Two qubits, and two modes with longitudinal and transverse coupling

With Pauli matrices X, Y, Z and untruncated oscillators a and b, in units of a's quantum,
H = a†a + 0.5b†b + 0.6Z₁(a + a†) + 0.3(X₁ + X₂)(b + b†).
Bound the ground energy E from below, by sums of squares and by constraints on the ground state's moments.

Bounds are rounded outwards (lower ones down, upper ones up). Gaps and percentages come from the printed numbers, unless stated otherwise.

H is real and commutes with X₂, X₁(−1)^(a†a) and Z₁Y₂(−1)^(b†b). A Ritz state with up to 12 quanta gives E ≤ −0.89496012, which is S ≈ 0.895 below the uncoupled level at 0. Dropping the squares A†A with A = 0.6Z₁ + a and 0.5A†A with A = 0.6(X₁ + X₂) + b leaves −0.72 − 0.36X₁X₂, so E ≥ −1.0800, a gap of 0.21 S.

Any other squares A†A may be dropped too, if what remains acts on the qubits alone. Letting A combine a, a†, b, b† and qubit operators of the same symmetry gives −0.9691, closing 60% of that gap. Further terms in A, the best pair first, with the runners-up in brackets:
iY₁b and iY₁b†: −0.9140, 90% closed (in their place, the pair with iY₁a would reach about −0.9140 and that with Z₁X₂b −0.9239).
X₁X₂a and X₁X₂a†: −0.8990, 98% closed (in their place, the pair with Z₁X₂b would reach about −0.9104 and that with Z₁X₂a −0.9126).
Z₁X₂b and Z₁X₂b†: −0.8971, 99% closed (in their place, the pair with iY₁a would reach about −0.8990 and that with Z₁X₂a −0.8990).

Pruned and rounded, such a certificate is H = R + Σ Qᵢⱼvᵢ†vⱼ, with Q positive semidefinite and given by its lower triangle:
v = (Z₁, iY₁X₂, a, a†, iY₁b, iY₁b†, X₁X₂a, X₁X₂a†),
Q = [0.558; −0.019, 0.296; 0.496, −0.218, 0.618; 0.098, 0.022, 0.059, 0.024; 0.237, 0.322, 0.011, 0.063, 0.489; 0.063, −0.022, 0.063, 0.011, 0, 0.011; −0.154, −0.009, −0.019, −0.059, −0.011, −0.035, 0.339; 0.086, 0.003, 0.059, 0.019, 0.035, 0.011, −0.059, 0.019].
Expanding reproduces H's terms with oscillators, for example:
Z₁a: 0.496 + 0.098 + 0.009 − 0.003 = 0.6
X₁b: 0.237 + 0.063 = 0.3
X₂b: 0.322 − 0.022 = 0.3
a†a: 0.618 + 0.024 + 0.339 + 0.019 = 1
b†b: 0.489 + 0.011 = 0.5
iY₁X₂a: −0.154 − 0.086 + 0.218 + 0.022 = 0
a²: 0.059 − 0.059 = 0
iY₁ab: −0.063 + 0.063 = 0
iY₁b†a: −0.011 + 0.011 = 0
X₁X₂a²: 0.059 − 0.059 = 0
What remains is R = −0.908, so E ≥ −0.908. This short version closes 93% of the first gap.

Allowing every A that is linear in the oscillators is the same as minimizing ⟨H⟩ over moments of degree 2 with all ⟨A†A⟩ ≥ 0, and gives −0.8971. An eigenstate also has ⟨[H, O]⟩ = 0, which that optimum violates. For example, with shares from unrounded bounds:
[H, Z₁a] = −0.6 − Z₁a − 0.6i(Y₁ab + Y₁b†a) has the mean 0.011. Imposed alone, it closes 3.6% of what is left.
[H, X₁b] = −0.3 − 0.3X₁X₂ − 0.5X₁b + 1.2i(Y₁ab + Y₁a†b) has the mean 0.0046. Imposed alone, it closes under 1% of what is left.
[H, iY₁X₂a] = 0.6X₁X₂ − iY₁X₂a + 1.2(X₁X₂a² + X₁X₂a†a) − 0.6(Z₁X₂ab + Z₁X₂b†a) has the mean 0.0081. Imposed alone, it closes under 1% of what is left.
A ground state has ⟨O†[H, O]⟩ ≥ 0 as well, since O cannot lower its energy. The cases that limit the fourth moments are
O = a²: ⟨1.2Z₁a†²a + 2a†²a²⟩ ≤ 0.
O = ab: ⟨0.3(X₁a†b†a + X₂a†b†a) + 0.6Z₁a†b†b + 1.5a†b†ab⟩ ≤ 0.
O = b²: ⟨0.6(X₁b†²b + X₂b†²b) + b†²b²⟩ ≤ 0.

In the table O runs over the products whose commutator fits the degree, and ⟨Oᵢ†[H, Oⱼ]⟩ is a positive matrix.
constraints | moments | lower bound | gap/S | time
degree 2: squares | 17 | −0.8971 | 0.0024 | 10 ms
and [H, O] | 17 | −0.8964 | 0.0016 | 20 ms
and O†[H, O] | 17 | −0.8964 | 0.0016 | 30 ms
degree 4: squares alone | 75 | −0.8971 | 0.0024 | 80 ms
and O†[H, O] for O = a², ab, b² | 75 | −0.895011 | 5.7e-5 | 70 ms
and [H, O] | 75 | −0.894992 | 3.6e-5 | 80 ms
and O†[H, O] | 75 | −0.89496017 | 5.6e-8 | 0.2 s
Squares of degree 4 alone gain nothing, as their quartic terms cannot cancel. The solver's residuals are bounded with the ground state's ‖aᵏψ‖ ≤ 0.6ᵏ and ‖bᵏψ‖ ≤ 1.2ᵏ, which follow from taking those powers for O. Maximizing ⟨H⟩ under the last row's constraints gives E ≤ −0.8949591 with no trial state.

With ⟨H⟩ held below the Ritz bound, the sixth row encloses these moments of the equal mixture of ground states:
moment | first row's optimum (uncertified) | proved
⟨Z₁a⟩ | −0.336 | [−0.3269, −0.3267]
⟨X₁b⟩ | −0.945 | [−0.9485, −0.9482]
⟨X₂b⟩ | −1.095 | [−1.0985, −1.0983]
⟨a²⟩ | 0.201 | [0.1960, 0.1962]
⟨a†a⟩ | 0.127 | [0.1194, 0.1196]
⟨b†b⟩ | 1.206 | [1.2114, 1.2117]